Diffusion coefficient of an exclusion process with neighbour-dependent hopping

Each site of an infinite chain is empty (0) or holds a particle (1). Strings of adjacent sites change at these rates:
0100 ⇌ 0010: 10 both ways
0101 ⇌ 0011: 1 both ways
1100 ⇌ 1010: 1 both ways
In equilibrium the sites are independent, and 0, 1 have probabilities 1/3, 2/3. Particles are conserved, so there is no gap: if nothing else is conserved, hydrodynamics predicts that a wave of small wave number k relaxes at the rate Dk². Bound the Green–Kubo coefficient D.

Bounds are rounded outwards (lower ones down, upper ones up). Percentages come from the printed bounds, and the one after “at least” is rounded down.

The density is 2/3, and the particle number's variance per site is χ = 2/9. By the Varadhan–Spohn formula, Dχ is the infimum of ΣPc(d + δG)². The sum is over the forward moves, of probability P, rate c and particle displacement d, and δG is the change in any weighted count G of local patterns. G = 0 gives Dχ ≤ (2/81)(10) + (4/81) + (4/81) = 28/81, so D ≤ 14/9.

Upper bounds. Let N count a pattern, with * for any site. Scaling one count optimally removes b²/A, where b = ΣPc·d·δG and A = ΣPc·δG². For G = N(1*11) − N(11*1), the flux Pc splits by (d, δG) as (1, −1): 320/6561, (1, 0): 796/6561, (1, 1): 832/6561, (1, 2): 320/6561. The distinct gains from a pattern of up to 4 sites that contains no 0, alone or less its mirror image:
G | b | A | D ≤
N(1*11) | 64/729 | 320/2187 | 1.319
N(1*11) − N(11*1) | 128/729 | 2432/6561 | 1.182

Lower bounds. Take other reversible rates a, of either sign, on the same moves, such that forward minus backward rates in a window equal h(window less its last site) − h(window less its first). Then ΣPa·δG = 0 for every G, and Cauchy–Schwarz gives Dχ ≥ (ΣPad)²/Σ(Pa²/c).
With each rule padded to 4 sites, take a = 2 for 0100→0010, 1 for 0101→0011, 1 for 1100→1010. Then h = 2[*1*] − [*11] + [1*1] − [11*], where brackets test a pattern. So Dχ ≥ (4/27)²/(44/405), and D ≥ 10/11.
With each rule padded to 6 sites, take a = 12 for 001000→000100, 10 for 001001→000101, 10 for 101000→100100, 8 for 101001→100101, 5 for 001010→000110, 5 for 001011→000111, 3 for 101010→100110, 3 for 101011→100111, 5 for 011000→010100, 3 for 011001→010101, 5 for 111000→110100, 3 for 111001→110101. Then h = 12[**1**] − 2[**1*1] − 7[**11*] + 2[**111] + 2[*1**1] + 5[*1*1*] − 2[*1*11] − 7[*11**] + 2[*111*] + 2[1**1*] − 2[1*1**] − 2[11*1*] + 2[111**]. So Dχ ≥ (16/27)²/(1192/729), and D ≥ 144/149.

Optimizing over all patterns, or all such rates, within a window:
sites | independent choices of a | D ≥ | D ≤ | seconds
2 | – | – | 1.556 | <0.01
3 | – | – | 1.556 | <0.01
4 | 1 | 0.9090 | 1.182 | <0.01
5 | – | – | 1.126 | 0.01
6 | 2 | 0.96646 | 1.100 | 0.03
7 | – | – | 1.091 | 0.2
8 | 5 | 1.052 | 1.087 | 0.4
10 | 14 | 1.067 | – | 1

So 1.067 ≤ D ≤ 1.087, a width of 1.8% of the upper bound. The uncorrelated estimate G = 0 is too high by at least 43%. With the same rates at other densities (a on 8 sites, G on 7):
density | bound from G = 0 | D ≥ | D ≤
2/11 | 6.992 | 6.366 | 6.587
2/5 | 4.080 | 3.071 | 3.285
6/7 | 0.4490 | 0.3397 | 0.3420
18/19 | 0.1275 | 0.1117 | 0.1119